Raising a lower bound with batches of operators: two C–N π bonds and one lone pair of cyanogen

Cyanogen (C₂N₂, SMILES N#CC#N, with its heavy atoms numbered from the left). Bond lengths in Å: N1–C2, C3–N4 1.15. We keep 6 electrons in 7 localized RHF/6-31G* orbitals, and freeze the other 20. Filled in the mean field: 1 = sp(N4), 2 = π(N1–C2), 3 = π(C3–N4). Empty: 4 = π*(N1–C2), 5 = π*(C3–N4), 6 = outer sp(N4), 7 = outer p(N4). Outer orbitals lie beyond the valence shells.

Let a_p and b_p remove an up and a down electron from orbital p, and E_pq = a_p†a_q + b_p†b_q. Then H = Σ h_pq E_pq + ½ Σ (pq|rs) (E_pq E_rs − δ_qr E_ps) is defined by these rounded integrals, with h_pq = h_qp and (pq|rs) = (qp|rs) = (rs|pq). Any others are set to zero. That can drop small repulsion integrals, apart from their mean field, which we add to h. With that and the rounding, this H is only a model of the active space. Energies are in millihartree.
h11 = −2677, h22 = −1819, h33 = −2418, h44 = −1427, h55 = −2060, h66 = −1260, h77 = −1228, h16 = 362, h23 = −18, h24 = 111, h25 = −88, h34 = −73, h35 = 233, h37 = 296, h45 = 135, h47 = −11, h57 = −178
(11|11) = 771, (11|22) = 157, (11|33) = 475, (11|44) = 164, (11|55) = 511, (11|66) = 625, (11|77) = 495, (22|22) = 527, (22|33) = 215, (22|44) = 531, (22|55) = 228, (22|66) = 149, (22|77) = 168, (33|33) = 527, (33|44) = 228, (33|55) = 531, (33|66) = 406, (33|77) = 441, (44|44) = 562, (44|55) = 243, (44|66) = 154, (44|77) = 176, (55|55) = 562, (55|66) = 430, (55|77) = 448, (66|66) = 548, (66|77) = 440, (77|77) = 452
(13|13) = 37, (15|15) = 60, (16|16) = 135, (17|17) = 21, (24|24) = 153, (35|35) = 153, (37|37) = 63, (56|56) = 19, (57|57) = 71, (67|67) = 57
(11|16) = −192, (11|23) = −17, (11|24) = −26, (11|25) = 39, (11|34) = 42, (11|35) = −168, (11|37) = −90, (11|57) = 108, (22|24) = 27, (22|25) = −43, (22|34) = −37, (22|35) = 43, (22|37) = −15, (33|16) = −85, (33|24) = −43, (33|25) = 37, (33|34) = 43, (33|35) = −27, (33|37) = −87, (33|57) = 51, (44|24) = 26, (44|25) = −41, (44|34) = −39, (44|35) = 48, (44|37) = −18, (55|16) = −108, (55|24) = −48, (55|25) = 39, (55|34) = 41, (55|35) = −26, (55|37) = −106, (55|47) = −16, (55|57) = 57, (66|16) = −128, (66|24) = −23, (66|25) = 31, (66|34) = 34, (66|35) = −128, (66|37) = −62, (66|57) = 79, (77|16) = −84, (77|24) = −28, (77|25) = 32, (77|34) = 36, (77|35) = −94, (77|37) = −58, (77|57) = 66
(13|15) = −44, (13|56) = 16, (13|67) = 37, (15|56) = −20, (15|67) = −48, (16|35) = 67, (16|37) = 57, (16|57) = −69, (17|36) = 15, (17|56) = −18, (23|24) = −20, (23|35) = 20, (24|45) = −21, (35|37) = 24, (35|45) = 21, (35|57) = −81, (37|57) = −44

E₀ is the lowest energy of this finite-basis H for 6 electrons with total spin 0. ⟨H⟩ is linear in the moments γ_pq = ⟨E_pq⟩ and Γ(pq|rs) = ⟨E_pq E_rs⟩ − δ_qr γ_ps, the spin-free one- and two-electron reduced density matrices (RDMs). As H is real, we can take the state to be real, with γ_pq = γ_qp and Γ(pq|rs) = Γ(rs|pq) = Γ(qp|sr). Minimizing ⟨H⟩ over all values of the moments that meet a chosen set of necessary conditions is a semidefinite program, and gives a lower bound (the variational 2-RDM method, or bootstrap).

Our operators are the excitations E_pq, the triplet excitations M_pq = √6 b_p†a_q, the singlet pairs S_pq = b_q a_p + b_p a_q, the triplet pairs T_pq = √6 a_q a_p, the hole pairs S† and T†, and c_p = √2 a_p and c†. The square roots only clear fractions. Averaging a state over all directions of its spin leaves γ and Γ unchanged, so we always do so, for trial states too. Then γ and Γ determine the averages of our operators' products.

The N-representability conditions that we impose are:
- Sum rules, two for the number of electrons and one for the total spin: Σ γ_pp = 6, Σ_r Γ(pq|rr) = 5γ_pq and Σ_r Γ(pr|rq) = −γ_pq.
- Box bounds: 0 ≤ γ_pp ≤ 2, 0 ≤ Γ(pp|qq) ≤ 4, and any other γ is within ±1 and Γ within ±2.
- ⟨A†A⟩ ≥ 0 for each single operator A above.
- The square O†O has ⟨O†O⟩ ≥ 0 for every real combination O of the operators in a chosen basis, so that their moment matrix ⟨A†B⟩ is positive semidefinite. It has a block for each type of operator, and the constant 1 counts as type E. Complete blocks give the P (S, T), Q (S†, T†) and G (E, M) conditions.

This H is small enough to diagonalize, so we do that first. To make a trial state, we take the main kets of the exact lowest state, and optimize and round their amplitudes. This trial state, which we don't normalize, gives an upper bound. In its kets, pq creates the singlet pair a_p†b_q† + a_q†b_p†, and pp creates a_p†b_p†.
ψ = 500|11 22 33⟩ − 87|11 33 44⟩ − 82|11 22 55⟩ − 26|22 33 66⟩ − 20|22 33 55⟩ − 15|16 22 35⟩ + 14|11 44 55⟩ − 11|11 22 77⟩ + 11|11 33 45⟩ + 10|11 22 45⟩ − 7|16 22 37⟩ − 6|11 22 37⟩ + 6|22 55 66⟩ − 5|11 23 44⟩ − 4|11 23 55⟩ − 4|11 25 33⟩ + 4|13 22 67⟩ + 4|33 44 66⟩ + 3|11 22 34⟩ + 3|11 25 44⟩ − 3|11 34 55⟩ − 3|22 33 77⟩ + 3|33 44 55⟩ + 2|11 23 45⟩ − 2|15 22 36⟩ + 2|16 22 33⟩ − 2|16 22 57⟩ + 2|16 35 44⟩ + 2|16 37 44⟩
Its energy is U ≈ −8763.032, and its correlation energy, counted from its first ket, is 74. The orbitals hold 1.99, 1.94, 1.94, 0.06, 0.06, 0.01 and 0.00 electrons. By the gap we mean U minus the lower bound, and by a gain or loss a rise or fall of the lower bound. We also solve with complete blocks beforehand, and use that bound and E₀ to judge our progress and decide when to stop.

We start with these operators in the basis:
Complete blocks: S, S†, T, T†
The bound is then −8869.9.

For a large molecule, one solve for each operator is too slow, so here we add batches of up to 9. A candidate is an operator or small group that would give its block a negative eigenvalue at the minimizer, and its square is that of the lowest eigenvector. In each round we shortlist up to 80 candidates, by cheap estimates that use ψ. Choices are made before rounding, and ties or very near ties are broken arbitrarily. Gains, losses and computed bounds follow from the rounded gaps, so a very small gain or loss shows as zero. Moments, matrix entries, weights and other diagnostics are each rounded from unrounded values, so they can disagree in the last digits, or show as zero when small. Numbers are computed in floating point unless they are called proved. Proved bounds are rounded outwards, and the windows between them come from the printed numbers, as do percentages. By the minimizer we mean the optimal moments, taken near their analytic centre if they aren't unique.

If a square averages to −v at the minimizer, forcing it up to zero should raise the bound by about kv²/2, where k is its stiffness. A new operator often gains more than that, since it allows other squares too. One extra solve gives the stiffness of every square: 1/k = gᵀ(∇²Φ)⁻¹g, where g is the gradient of that average with respect to the independent moments, and Φ = −μ Σ log det is the interior-point solver's barrier, summed over the blocks and scalar inequalities, at the central path's point with μ = gap/200.

Candidates can overlap, if they push the minimizer the same way. With C_ij = g_iᵀ(∇²Φ)⁻¹g_j, the overlap of two is C_ij/√(C_ii C_jj), and a batch's joint estimate is the maximum of w·v − wᵀCw/2 over weights w ≥ 0. We fill batches in several ways: by violation per operator, by estimate per operator, by whatever adds most to the joint estimate per operator, and by estimate within each of the two most promising blocks, if that gives a full batch that is new. To offset the factors √6, we divide the violations in blocks M, T and T† by 3 before comparing them. We then solve again for each batch and keep the best. The gains of single candidates and pairs are shown only for comparison, and the pairs are mostly those with the lowest and highest overlaps.

The dual solution is a certificate: it writes ⟨H⟩ as the bound plus nonnegative terms, such as weighted squares. A term's slack is its value in ψ, so the slacks add up to the gap and show where the bound, or ψ, falls short. In a tight certificate, an operator's square can therefore have a large weight only if the operator nearly annihilates ψ. A certificate's split into squares isn't unique, so squares that we quote in different places can come from different splits.

Round 1. The gap is 106.9.
Slack in each block or other part of the certificate, leaving out any that rounds to zero: S 29, S† 24, T 31, T† 23.
Terms with most slack, taking at most one from each block: the square of T56 − 0.84 T36 − 0.72 T67 + 0.42 T17 + … with weight 77 has 24; the square of T13† − 0.8 T15† − 0.35 T17† + 0.26 T36† + … with weight 92 has 18.
The candidates in any of the batches:
add | lowest eigenvector of the enlarged matrix | eigenvalue −v | eigenvector's square in ψ | k | kv²/2 | gain
E16, E22, E33, E44 | 0.5 E16 − 0.5 E33 + 0.5 E44 + 0.5 E22 | −0.86 | 0.035 | 110 | 41 | 12.9
M12, M14 | 0.7 M12 − 0.7 M14 | −0.85 | 0.020 | 7.5 | 2.7 | 1.7
M12, M64 | 0.9 M12 + 0.5 M64 | −0.73 | 0.075 | 16 | 4.3 | 2.8
M13, M14 | 0.8 M14 − 0.6 M13 | −0.52 | 0.011 | 29 | 3.9 | 5.4
M21, M26, M46 | 0.6 M46 − 0.6 M26 + 0.5 M21 | −1.4 | 0.06 | 10 | 10 | 4.4
M21, M46 | 0.8 M46 + 0.6 M21 | −0.64 | 0.080 | 14 | 2.9 | 1.8
M25, M45 | 0.8 M25 + 0.6 M45 | −0.71 | 0.074 | 15 | 3.8 | 3.2
Some pairs of them:
one | other | overlap | gain from both
M12, M14 | M21, M26, M46 | 0.04 | 6.8
M12, M64 | M21, M26, M46 | 0.55 | 5.2
M12, M64 | M21, M46 | 0.91 | 2.8
The batches:
filled by | candidates | sum of estimates | joint estimate | gain
most violated | E16, E22, E33, E44; M21, M26, M46; M12, M14 | 53.7 | 41 | 14.0
highest estimates | E16, E22, E33, E44; M21, M26, M46; M12, M64 | 55.3 | 41 | 13.2
best joint estimate | E16, E22, E33, E44; M25, M45; M21, M46 | 47.7 | 42 | 13.2
block M only | M21, M26, M46; M12, M64; M13, M14; M25, M45 | 22.0 | 12 | 10.5
We keep E16, E22, E33, E44, M12, M14, M21, M26 and M46. The sum E22 + E44 counts the electrons in π(N1–C2) and π*(N1–C2) together, and that number fluctuates much less than its parts: its variance is 0.0023 in ψ, against 0.12 for E22 alone. The new certificate has E22 in the square of E16 − 0.93 E33 + 0.91 E22 + 0.89 E44, with weight 13.

Round 2. The gap is 92.9.
The off-diagonal moments that lower the minimizer's energy most, relative to ψ, are Γ(16|35) = −0.55 (−0.11 in ψ; coefficient 134 in ⟨H⟩, counting every term with this moment), γ37 = −0.07 (−0.02 in ψ; coefficient 592 in ⟨H⟩), Γ(35|35) = −0.50 (−0.32 in ψ; coefficient 153 in ⟨H⟩) and Γ(16|37) = −0.32 (−0.07 in ψ; coefficient 114 in ⟨H⟩).
The candidates in any of the batches:
add | eigenvector | −v | in ψ | k | kv²/2 | gain
1 | 0.5 E44 + 0.5 E22 + 0.3 E16 − 0.6 + … | −0.060 | 0.0065 | 3000 | 5.4 | 7.4
E11 | 0.6 E11 − 0.6 E22 − 0.5 E44 − 0.2 E16 + … | −0.15 | 0.011 | 230 | 2.6 | 4.8
E27 | 0.7 E27 + 0.4 E33 − 0.4 E22 − 0.3 E44 + … | −0.042 | 0.021 | 310 | 0.3 | 0.7
E35, E53, E61 | 0.7 E35 + 0.5 E16 + 0.3 E53 + 0.3 E44 + … | −0.30 | 0.13 | 330 | 15 | 32.6
E37 | 0.7 E37 + 0.4 E22 − 0.4 E33 + 0.3 E16 + … | −0.052 | 0.028 | 380 | 0.5 | 1.8
E55 | 0.5 E44 + 0.5 E22 − 0.5 E33 − 0.4 E55 + … | −0.10 | 0.007 | 370 | 1.9 | 4.6
E73 | 0.6 E16 − 0.4 E33 + 0.4 E22 + 0.2 E73 + … | −0.039 | 0.058 | 980 | 0.7 | 1.6
M22, M54, M55 | 0.9 M55 + 0.3 M22 + 0.3 M54 | −0.10 | 0.018 | 49 | 0.2 | 0.7
M25, M33, M44 | 0.8 M33 − 0.5 M25 + 0.3 M44 | −0.062 | 0.013 | 73 | 0.1 | 0.7
M31 | 0.6 M21 − 0.6 M46 + 0.4 M31 − 0.3 M26 + … | −0.055 | 0.10 | 13 | <0.1 | 0.1
M36, M56 | 0.7 M46 − 0.6 M56 − 0.4 M36 − 0.2 M21 + … | −0.14 | 0.031 | 19 | 0.2 | 0.4
M56 | 0.7 M46 − 0.6 M56 − 0.3 M21 + 0.2 M26 + … | −0.070 | 0.045 | 19 | <0.1 | 0.1
M67 | 0.7 M67 + 0.5 M14 − 0.4 M12 − 0.1 M46 + … | −0.0042 | 0.012 | 100 | <0.1 | 0.0
Some pairs of them:
one | other | overlap | gain from both
1 | E11 | 0.70 | 8.9
1 | E55 | 0.60 | 7.4
E27 | M67 | −0.13 | 0.8
E35, E53, E61 | E55 | −0.46 | 45.0
The batches:
filled by | candidates | sum of estimates | joint estimate | gain
most violated | E11; E35, E53, E61; E55; 1; E37; E27; E73 | 26.4 | 29 | 73.6
highest estimates | 1; E35, E53, E61; E11; E55; E73; E37; E27 | 26.4 | 29 | 73.6
best joint estimate | 1; E35, E53, E61; E55; E73; M67; E27; M56 | 23.3 | 29 | 63.4
block M only | M36, M56; M22, M54, M55; M25, M33, M44; M31 | 0.5 | 0.4 | 1.6
We keep the constant, E11, E27, E35, E37, E53, E55, E61 and E73.

Round 3. The gap is 19.30.
Slack by part: single operators 0.2, E 2.6, S 5.5, S† 4.1, T 4.9, T† 2.0.
Terms with most slack: the square of E16 + 0.6 E35 + 0.44 E37 − 0.64 + … with weight 270 has 2.0; the square of T67 − 0.67 T17 − 0.5 T15 − 0.41 T36 + … with weight 58 has 1.6.
Off the diagonal, the energy is lowered most by Γ(35|35) = −0.37 (−0.32 in ψ; coefficient 153 in ⟨H⟩), Γ(16|16) = −0.16 (−0.10 in ψ; coefficient 135 in ⟨H⟩), Γ(16|57) = 0.05 (0.00 in ψ; coefficient −138 in ⟨H⟩) and Γ(15|15) = −0.15 (−0.08 in ψ; coefficient 60 in ⟨H⟩).
The candidates in any of the batches:
add | eigenvector | −v | in ψ | k | kv²/2 | gain
E24, E42 | 0.8 E24 − 0.3 E55 + 0.2 E11 + 0.2 E16 + … | −0.029 | 0.010 | 690 | 0.29 | 0.74
E25 | 0.5 E22 − 0.4 E16 + 0.4 E44 − 0.4 E25 + … | −0.012 | 0.0032 | 2200 | 0.16 | 0.32
E34 | 0.5 E22 − 0.5 E34 + 0.4 E44 − 0.3 E16 + … | −0.015 | 0.0044 | 1400 | 0.16 | 0.30
E45 | 0.8 E16 + 0.4 E45 − 0.2 E33 + 0.3 + … | −0.0052 | 0.0077 | 880 | 0.01 | 0.06
E47 | 0.6 E47 + 0.5 E16 + 0.3 E35 + 0.3 E22 + … | −0.012 | 0.0043 | 3500 | 0.25 | 0.56
E54 | 0.5 E54 − 0.4 E22 − 0.4 E44 − 0.4 E37 + … | −0.010 | 0.011 | 1900 | 0.10 | 0.29
E57 | 0.7 E57 − 0.4 E22 − 0.4 E16 − 0.3 E44 + … | −0.031 | 0.0042 | 3900 | 1.9 | 5.04
E66 | 0.6 E35 − 0.6 E66 + 0.3 E33 + 0.2 E55 + … | −0.013 | 0.0079 | 5100 | 0.43 | 1.84
E72 | 0.6 E16 + 0.5 E35 + 0.004 E72 − 0.5 + … | −0.000026 | 0.0029 | 240000 | <0.01 | 0.00
E75 | 0.7 E16 − 0.4 E75 + 0.3 E22 + 0.3 E44 + … | −0.027 | 0.012 | 4200 | 1.5 | 4.17
E77 | 0.7 E16 + 0.4 E77 + 0.3 E35 − 0.5 + … | −0.0040 | 0.0027 | 50000 | 0.40 | 1.84
M15, M17, M51, M67 | 0.6 M15 + 0.6 M67 − 0.4 M17 − 0.4 M14 + … | −0.033 | 0.0058 | 450 | 0.25 | 0.89
M16, M44, M45, M55 | 0.7 M44 − 0.6 M55 − 0.4 M16 + 0.3 M45 | −0.071 | 0.013 | 120 | 0.30 | 0.18
M36 | 0.8 M36 − 0.6 M46 − 0.3 M12 − 0.1 M26 + … | −0.0039 | 0.017 | 330 | <0.01 | 0.00
Some pairs of them:
one | other | overlap | gain from both
E25 | E75 | −0.03 | 4.47
E45 | E47 | −0.31 | 0.83
E57 | E75 | 0.52 | 5.95
E66 | E77 | 0.39 | 1.84
The batches:
filled by | candidates | sum of estimates | joint estimate | gain
most violated | E57; E75; E34; E24, E42; E66; E25; E47; E54 | 4.79 | 2.8 | 8.84
highest estimates | E57; E75; E66; E77; E47; E25; E34; E24, E42 | 5.09 | 2.8 | 8.62
best joint estimate | E57; E75; E25; E24, E42; E45; E47; E72; E54 | 4.21 | 3.1 | 8.24
block M only | M16, M44, M45, M55; M15, M17, M51, M67; M36 | 0.55 | 0.57 | 1.40
We keep E24, E25, E34, E42, E47, E54, E57, E66 and E75. To see why E24 and E42 go together, note that E24|11 33 44⟩ = E42|11 22 33⟩. These kets have amplitudes −87 and 500 in ψ, so they cancel in E24 + 0.17 E42. Its square averages to 0.0014 in ψ, against 0.060 for E24 alone. The new certificate has E42 in the square of E24 + 0.24 E47 + 0.18 E42 + 0.32 + …, with weight 92, and its cross terms with E42 supply 33 of the coefficient 153 of Γ(24|24) in ⟨H⟩.

Round 4. The gap is 10.46.
Slack by part: single operators 0.6, E 2.1, S 2.8, S† 2.4, T 1.5, T† 1.1.
Terms with most slack: the square of E16 + 0.82 E35 + 0.51 E37 + 0.33 E44 + … with weight 223 has 1.3; the square of S15† − 0.65 S13† + 0.07 S17† + 0.07 S14† + … with weight 99 has 0.8; the square of T35† − 0.96 T24† − 0.46 T34† + 0.26 T23† + … with weight 27 has 0.7.
Off the diagonal, the energy is lowered most by Γ(16|16) = −0.138 (−0.103 in ψ; coefficient 135 in ⟨H⟩), Γ(16|35) = −0.134 (−0.108 in ψ; coefficient 134 in ⟨H⟩), Γ(15|15) = −0.13 (−0.08 in ψ; coefficient 60 in ⟨H⟩) and Γ(35|35) = −0.335 (−0.317 in ψ; coefficient 153 in ⟨H⟩).
The candidates in any of the batches:
add | eigenvector | −v | in ψ | k | kv²/2 | gain
E13, E14, E65 | 0.6 E14 − 0.6 E13 − 0.5 E65 | −0.015 | 0.010 | 940 | 0.11 | 0.11
E15, E51 | E15 + 0.07 E51 | −0.0058 | 0.0027 | 5300 | 0.09 | 0.09
E17, E36 | 0.7 E17 + 0.7 E36 | −0.0029 | 0.00071 | 17000 | 0.07 | 0.10
E26, E31, E56 | 0.6 E26 − 0.6 E56 − 0.5 E31 | −0.017 | 0.0089 | 700 | 0.10 | 0.14
E32 | 0.6 E16 + 0.6 E32 + 0.3 E35 + 0.3 E54 + … | −0.026 | 0.025 | 400 | 0.14 | 0.44
E45 | 0.7 E16 + 0.6 E45 + 0.3 E35 + 0.2 E25 + … | −0.025 | 0.019 | 690 | 0.22 | 0.51
M11, M66 | 0.8 M11 + 0.6 M66 | −0.018 | 0.0014 | 3400 | 0.55 | 0.82
M15, M36 | 0.7 M36 − 0.5 M15 − 0.4 M46 + 0.3 M12 + … | −0.016 | 0.011 | 170 | 0.02 | 0.02
M16, M35, M53 | 0.8 M35 − 0.6 M16 − 0.1 M53 | −0.031 | 0.010 | 430 | 0.21 | 0.28
M24, M35, M42, M53 | 0.7 M24 − 0.7 M35 − 0.1 M42 + 0.1 M53 | −0.093 | 0.0083 | 43 | 0.19 | 0.20
M24, M42 | M24 − 0.2 M42 | −0.0089 | 0.0044 | 2200 | 0.09 | 0.10
Some pairs of them:
one | other | overlap | gain from both
E13, E14, E65 | E45 | 0.38 | 0.52
E15, E51 | M24, M42 | −0.07 | 0.20
E26, E31, E56 | E32 | 0.42 | 0.49
M11, M66 | M15, M36 | −0.04 | 0.83
The batches:
filled by | candidates | sum of estimates | joint estimate | gain
most violated | E32; E45; M24, M35, M42, M53; E26, E31, E56 | 0.65 | 0.49 | 1.08
highest estimates | M11, M66; E45; E32; M16, M35, M53; E15, E51 | 1.21 | 1.0 | 1.92
best joint estimate | M11, M66; E45; M16, M35, M53; E32; E15, E51 | 1.21 | 1.0 | 1.92
block M only | M11, M66; M16, M35, M53; M24, M42; M15, M36 | 0.87 | 0.81 | 1.48
block E only | E45; E32; E15, E51; E17, E36; E13, E14, E65 | 0.63 | 0.48 | 1.74
We keep E15, E32, E45, E51, M11, M16, M35, M53 and M66. Note that E15|22 33 55⟩ = E51|11 22 33⟩. These kets have amplitudes −20 and 500 in ψ, so they cancel in E15 + 0.04 E51. Its square averages to 0.0012 in ψ, against 0.0043 for E15 alone. The new certificate has E51 in the square of E15 + 0.07 E51, with weight 29.

Round 5. The gap is 8.54.
The candidates in any of the batches:
add | eigenvector | −v | in ψ | k | kv²/2 | gain
E12, E13, E14 | 0.8 E14 − 0.5 E13 − 0.4 E12 − 0.1 E15 + … | −0.011 | 0.0045 | 1600 | 0.10 | 0.08
E23 | 0.6 E16 − 0.5 E23 − 0.4 E45 − 0.3 E25 + … | −0.010 | 0.020 | 590 | 0.03 | 0.10
E36 | 0.9 E36 − 0.5 E15 − 0.06 E51 | −0.0034 | 0.0017 | 6100 | 0.04 | 0.10
E43 | 0.6 E35 + 0.5 E16 + 0.3 E25 − 0.03 E43 + … | −0.0019 | 0.0048 | 16000 | 0.03 | 0.15
E52 | 0.7 E24 + 0.6 E35 − 0.2 E16 − 0.03 E52 + … | −0.0013 | 0.0023 | 55000 | 0.05 | 0.15
E63 | E15 + 0.07 E51 − 0.03 E63 | −0.0021 | 0.0020 | 19000 | 0.04 | 0.05
E65 | E15 − 0.3 E65 + 0.06 E51 | −0.0045 | 0.0063 | 7200 | 0.07 | 0.11
E74 | 0.8 E35 − 0.4 E57 − 0.3 E16 + 0.1 E74 + … | −0.00067 | 0.0025 | 56000 | 0.01 | 0.06
M22 | 0.8 M22 − 0.4 M16 + 0.4 M11 + 0.1 M66 + … | −0.018 | 0.0058 | 240 | 0.04 | 0.04
M24, M42 | 0.7 M24 − 0.6 M35 + 0.2 M11 − 0.1 M42 + … | −0.070 | 0.0052 | 57 | 0.14 | 0.39
M33 | 0.6 M35 + 0.5 M66 − 0.4 M33 − 0.4 M16 + … | −0.0028 | 0.0062 | 2400 | 0.01 | 0.03
M44 | 0.7 M44 + 0.5 M35 − 0.5 M16 − 0.3 M11 + … | −0.014 | 0.0080 | 340 | 0.03 | 0.05
M55 | 0.8 M55 + 0.6 M16 − 0.3 M35 − 0.1 M11 + … | −0.027 | 0.015 | 660 | 0.24 | 0.51
M57 | 0.7 M11 + 0.6 M66 + 0.4 M57 + 0.06 M16 + … | −0.0015 | 0.0019 | 5400 | 0.01 | 0.02
M61 | 0.7 M16 − 0.7 M35 + 0.1 M53 − 0.04 M61 + … | −0.0080 | 0.0033 | 2800 | 0.09 | 0.11
M77 | 0.6 M77 + 0.6 M66 + 0.4 M11 + 0.3 M35 + … | −0.0027 | 0.0027 | 11000 | 0.04 | 0.09
Some pairs of them:
one | other | overlap | gain from both
E12, E13, E14 | E43 | −0.01 | 0.23
E36 | E63 | 0.44 | 0.15
E65 | M55 | 0.77 | 0.51
M22 | M44 | −0.50 | 0.35
The batches:
filled by | candidates | sum of estimates | joint estimate | gain
most violated | M24, M42; E23; M55; M22; M44; E65; E36; M61 | 0.68 | 0.52 | 1.50
highest estimates | M55; M61; E65; M24, M42; E52; E63; M77; M22 | 0.71 | 0.52 | 1.49
best joint estimate | M55; M24, M42; M61; M77; E74; E23; M44; M22 | 0.62 | 0.57 | 1.67
block M only | M55; M61; M24, M42; M77; M22; M44; M33; M57 | 0.60 | 0.54 | 1.50
block E only | E65; E52; E63; E36; E23; E12, E13, E14; E43 | 0.36 | 0.28 | 0.79
We keep E23, E74, M22, M24, M42, M44, M55, M61 and M77. Since E74 takes an electron from the nearly empty π*(N1–C2), it nearly annihilates ψ, and its square averages to only 0.061 there.

Round 6. The gap is 6.87.
Off the diagonal, the energy is lowered most by Γ(15|15) = −0.13 (−0.08 in ψ; coefficient 60 in ⟨H⟩), γ45 = −0.023 (−0.014 in ψ; coefficient 270 in ⟨H⟩), Γ(16|35) = −0.124 (−0.108 in ψ; coefficient 134 in ⟨H⟩) and Γ(37|37) = −0.069 (−0.041 in ψ; coefficient 63 in ⟨H⟩).
The candidates in any of the batches:
add | eigenvector | −v | in ψ | k | kv²/2 | gain
E13, E31, E56, E65 | 0.7 E13 − 0.5 E56 − 0.4 E31 + 0.3 E65 + … | −0.0058 | 0.0049 | 2700 | 0.05 | 0.05
E14 | 0.8 E15 + 0.7 E14 + 0.05 E51 | −0.0031 | 0.0015 | 1700 | 0.01 | 0.01
E17 | 0.8 E17 + 0.6 E15 + 0.04 E51 | −0.0014 | 0.0012 | 7800 | 0.01 | 0.02
E17, E36, E46 | 0.8 E36 + 0.5 E17 + 0.3 E46 + … | −0.0040 | 0.0014 | 9700 | 0.08 | 0.22
E36 | E36 − 0.2 E15 − 0.03 E51 | −0.00094 | 0.00047 | 23000 | 0.01 | 0.04
E43 | 0.7 E16 + 0.4 E35 − 0.2 E47 − 0.04 E43 + … | −0.0025 | 0.0023 | 13000 | 0.04 | 0.25
E52 | 0.8 E24 + 0.3 E35 − 0.3 E55 − 0.03 E52 + … | −0.0015 | 0.0027 | 61000 | 0.07 | 0.16
E72 | 0.9 E16 − 0.4 E24 + 0.3 E57 − 0.012 E72 + … | −0.00025 | 0.00089 | 140000 | <0.01 | 0.02
M13, M15, M31, M65 | 0.7 M13 − 0.6 M14 + 0.2 M15 + 0.2 M31 + … | −0.012 | 0.011 | 750 | 0.05 | 0.05
M25 | 0.7 M24 + 0.4 M22 + 0.3 M66 + 0.3 M25 + … | −0.0028 | 0.0031 | 5100 | 0.02 | 0.07
M27 | 0.6 M11 − 0.5 M27 − 0.3 M55 + 0.3 M66 + … | −0.0046 | 0.0041 | 620 | 0.01 | 0.02
M32 | 0.8 M22 − 0.3 M16 − 0.2 M11 + 0.1 M32 + … | −0.0030 | 0.0029 | 2000 | 0.01 | 0.03
M37 | 0.6 M37 − 0.4 M11 − 0.3 M22 + 0.3 M77 + … | −0.0055 | 0.0045 | 1400 | 0.02 | 0.12
M45 | 0.6 M44 − 0.5 M55 − 0.4 M16 + 0.3 M45 + … | −0.012 | 0.011 | 980 | 0.07 | 0.18
M52 | 0.9 M24 − 0.2 M44 − 0.2 M42 + 0.024 M52 + … | −0.0029 | 0.0021 | 8500 | 0.04 | 0.11
M54 | 0.8 M55 − 0.4 M44 + 0.3 M54 − 0.3 M11 + … | −0.019 | 0.013 | 1300 | 0.23 | 0.41
Some pairs of them:
one | other | overlap | gain from both
E13, E31, E56, E65 | E17, E36, E46 | −0.22 | 0.41
E17, E36, E46 | M45 | 0.30 | 0.33
M13, M15, M31, M65 | M45 | 0.22 | 0.20
The batches:
filled by | candidates | sum of estimates | joint estimate | gain
most violated | M54; M45; E14; E43; M37; M27; E52; E17; M32 | 0.47 | 0.36 | 1.59
highest estimates | M54; M45; E52; E43; M52; E17, E36, E46; M37 | 0.55 | 0.38 | 1.65
best joint estimate | M54; E52; M45; M37; E43; M52; E36; M32; E72 | 0.49 | 0.38 | 1.66
block M only | M54; M45; M52; M37; M25; M13, M15, M31, M65 | 0.43 | 0.32 | 0.94
block E only | E52; E43; E17, E36, E46; E13, E31, E56, E65 | 0.24 | 0.24 | 0.85
We keep E36, E43, E52, E72, M32, M37, M45, M52 and M54.

Round 7. The gap is 5.21.
Terms with most slack: the square of E35 + 0.86 E16 − 0.54 E66 − 0.51 E11 + … with weight 158 has 0.8; the square of M11 + 0.71 M66 − 0.47 M55 − 0.24 M37 + … with weight 56 has 0.37.
The candidates in any of the batches:
add | eigenvector | −v | in ψ | k | kv²/2 | gain
E13, E14, E31, E65 | 0.7 E13 − 0.5 E14 + 0.3 E65 + 0.3 E15 + … | −0.0063 | 0.0052 | 1900 | 0.04 | 0.08
E14 | 0.9 E15 − 0.5 E14 − 0.2 E36 + 0.05 E51 | −0.0028 | 0.0015 | 2100 | 0.01 | 0.01
E17 | 0.7 E17 + 0.5 E15 + 0.4 E36 + … | −0.0031 | 0.0010 | 11000 | 0.05 | 0.15
E21 | E36 − 0.08 E21 + 0.05 E15 + … | −0.00038 | 0.00088 | 24000 | <0.01 | 0.00
E46 | 0.9 E15 − 0.4 E46 + 0.05 E51 + … | −0.0013 | 0.0035 | 4900 | <0.01 | 0.00
E63 | 0.8 E36 + 0.6 E15 − 0.023 E63 + … | −0.0010 | 0.0011 | 20000 | 0.01 | 0.03
E71 | E36 + 0.014 E71 + … | −0.00039 | 0.0012 | 67000 | 0.01 | 0.02
M15, M51, M63 | 0.9 M15 − 0.3 M14 + 0.3 M46 + 0.2 M26 + … | −0.015 | 0.0062 | 580 | 0.07 | 0.06
M23 | 0.5 M24 − 0.5 M22 − 0.4 M11 + 0.1 M23 + … | −0.0027 | 0.0037 | 8500 | 0.03 | 0.10
M25 | 0.7 M16 + 0.4 M22 + 0.3 M24 + 0.3 M25 + … | −0.0034 | 0.0051 | 670 | <0.01 | 0.02
M34 | 0.6 M24 − 0.5 M37 + 0.4 M22 + 0.2 M34 + … | −0.0027 | 0.0020 | 3400 | 0.01 | 0.04
M47 | 0.5 M77 + 0.4 M37 + 0.4 M66 + 0.3 M47 + … | −0.00069 | 0.0039 | 6800 | <0.01 | 0.00
M57 | 0.6 M57 + 0.5 M77 − 0.4 M55 − 0.3 M11 + … | −0.0027 | 0.0050 | 3700 | 0.01 | 0.05
M73 | 0.8 M37 + 0.5 M16 − 0.2 M24 − 0.04 M73 + … | −0.0068 | 0.0060 | 5100 | 0.12 | 0.21
Some pairs of them:
one | other | overlap | gain from both
E17 | M47 | 0.10 | 0.16
E21 | E71 | 0.53 | 0.03
E46 | M15, M51, M63 | 0.47 | 0.06
E46 | M57 | −0.12 | 0.06
The batches:
filled by | candidates | sum of estimates | joint estimate | gain
most violated | E17; E14; M73; M15, M51, M63; E46; M25; E63 | 0.26 | 0.26 | 0.51
highest estimates | M73; E17; M23; M15, M51, M63; M57; M34; E63 | 0.30 | 0.28 | 0.67
best joint estimate | M73; E17; M23; M15, M51, M63; M34; E71; E63 | 0.30 | 0.28 | 0.68
block M only | M73; M23; M15, M51, M63; M57; M34; M25; M47 | 0.24 | 0.23 | 0.53
block E only | E17; E13, E14, E31, E65; E63; E71; E46; E21 | 0.11 | 0.09 | 0.43
We keep E17, E63, E71, M15, M23, M34, M51, M63 and M73.

Round 8. The gap is 4.53.
Slack by part: E 1.85, M 0.80, S 0.90, S† 0.52, T 0.42, T† 0.04.
Off the diagonal, the energy is lowered most by Γ(15|15) = −0.109 (−0.077 in ψ; coefficient 60 in ⟨H⟩), γ35 = −0.004 (0.000 in ψ; coefficient 466 in ⟨H⟩), Γ(11|16) = 0.013 (0.008 in ψ; coefficient −384 in ⟨H⟩) and γ37 = −0.0244 (−0.0218 in ψ; coefficient 592 in ⟨H⟩).
The candidates in any of the batches:
add | eigenvector | −v | in ψ | k | kv²/2 | gain
E12 | 0.8 E36 − 0.4 E15 − 0.4 E12 − 0.04 E51 + … | −0.0015 | 0.0026 | 960 | <0.01 | 0.00
E13, E31, E56, E65 | 0.7 E13 − 0.6 E56 − 0.4 E31 + 0.2 E65 + … | −0.0052 | 0.0045 | 4300 | 0.06 | 0.12
E14 | 0.7 E36 − 0.6 E17 − 0.3 E15 + 0.2 E14 + … | −0.00024 | 0.0011 | 17000 | <0.01 | 0.00
E21 | 0.9 E36 − 0.3 E15 − 0.05 E21 − 0.03 E51 + … | −0.00015 | 0.0013 | 48000 | <0.01 | 0.00
E26 | 0.7 E15 − 0.5 E36 + 0.4 E17 + 0.2 E26 + … | −0.00032 | 0.0012 | 16000 | <0.01 | 0.01
E46 | 0.7 E36 + 0.6 E17 + 0.5 E46 − 0.2 E15 + … | −0.0017 | 0.0025 | 9700 | 0.01 | 0.03
M17 | 0.8 M17 − 0.5 M15 − 0.4 M46 − 0.04 M12 + … | −0.00069 | 0.0060 | 2100 | <0.01 | 0.00
M25 | 0.7 M16 + 0.4 M24 + 0.4 M22 + 0.3 M25 + … | −0.0038 | 0.0039 | 800 | 0.01 | 0.05
M27 | 0.8 M16 − 0.3 M35 + 0.3 M27 + 0.2 M34 + … | −0.0013 | 0.0019 | 2000 | <0.01 | 0.01
M36 | 0.7 M36 + 0.6 M15 − 0.3 M26 + 0.2 M12 + … | −0.0079 | 0.0050 | 750 | 0.02 | 0.05
M43 | 0.6 M24 − 0.6 M16 − 0.3 M44 + 0.009 M43 + … | −0.00038 | 0.0016 | 7200 | <0.01 | 0.01
M47 | 0.7 M16 − 0.5 M47 − 0.3 M66 + 0.2 M34 + … | −0.0022 | 0.0042 | 2100 | 0.01 | 0.01
M57 | 0.6 M44 − 0.6 M57 − 0.3 M66 + 0.2 M22 + … | −0.0034 | 0.0037 | 2800 | 0.02 | 0.05
M75 | 0.7 M16 + 0.5 M24 − 0.2 M35 + 0.06 M75 + … | −0.00063 | 0.0029 | 5700 | <0.01 | 0.02
M76 | 0.9 M15 − 0.2 M14 + 0.2 M46 + 0.2 M76 + … | −0.00094 | 0.0045 | 3700 | <0.01 | 0.01
Some pairs of them:
one | other | overlap | gain from both
E26 | M75 | 0.04 | 0.02
M17 | M57 | −0.07 | 0.06
M27 | M43 | 0.51 | 0.02
M27 | M75 | 0.57 | 0.02
The batches:
filled by | candidates | sum of estimates | joint estimate | gain
most violated | M36; E46; E12; E13, E31, E56, E65; M25; M57 | 0.12 | 0.10 | 0.31
highest estimates | M36; M57; E13, E31, E56, E65; E46; M25; M47 | 0.13 | 0.10 | 0.27
best joint estimate | M36; E46; M57; E13, E31, E56, E65; E12; M47 | 0.12 | 0.10 | 0.26
block E only | E13, E31, E56, E65; E46; E12; E26; E21; E14 | 0.07 | 0.07 | 0.23
block M only | M36; M57; M25; M47; M27; M76; M75; M43; M17 | 0.06 | 0.05 | 0.38
We keep M17, M25, M27, M36, M43, M47, M57, M75 and M76.

With 72 operators added, the bound is −8767.18 and the gap is 4.15. We stop here, because little is left to gain in this way.

To judge what completing one block would gain, we can add up kv²/2 over the negative eigenvectors that it would have at the last minimizer:
block | lowest eigenvalue | Σ kv²/2 | gain
E | −0.0071 | 0.15 | 0.40
M | −0.013 | 0.07 | 0.26
Completing every block, which gives all of P, Q and G, would leave a gap of 3.54. Adding the T1 and T2 conditions as well, ⟨O†O + OO†⟩ ≥ 0 for every cubic O, would leave 0.527.

The sum-of-squares certificate for the conditions that we chose, rounded to rational numbers and verified in exact arithmetic, proves E₀ ≥ −8767.19. These are some of its main squares:
weight | operator | slack
515 | E16 + 0.33 E37 + 0.14 E35 − 0.14 E11 + … | 0.37
268 | E44 + 0.99 E22 + 0.33 E35 − 1.9 + … | 0.23
173 | E35 + 0.35 E37 − 0.26 E66 − 0.25 E57 + … | 0.45
149 | E24 + 0.25 E47 + 0.17 E42 − 0.12 E55 + … | 0.11
75 | S55 + 0.45 S77 + 0.18 S33 − 0.18 S16 + … | 0.19
44 | M24 − 0.17 M42 + 0.1 M25 − 0.08 M35 + … | 0.06
Since E16 takes an electron from the nearly empty outer sp(N4), it nearly annihilates ψ, and its square averages to only 0.014 there.

With the trial state, we have proved −8767.19 ≤ E₀ ≤ −8763.03, a window of 4.16, or 5.6% of ψ's correlation energy. Our earlier diagonalization gave E₀ ≈ −8763.52, so the lower bound is off by 3.67 and the upper by 0.49.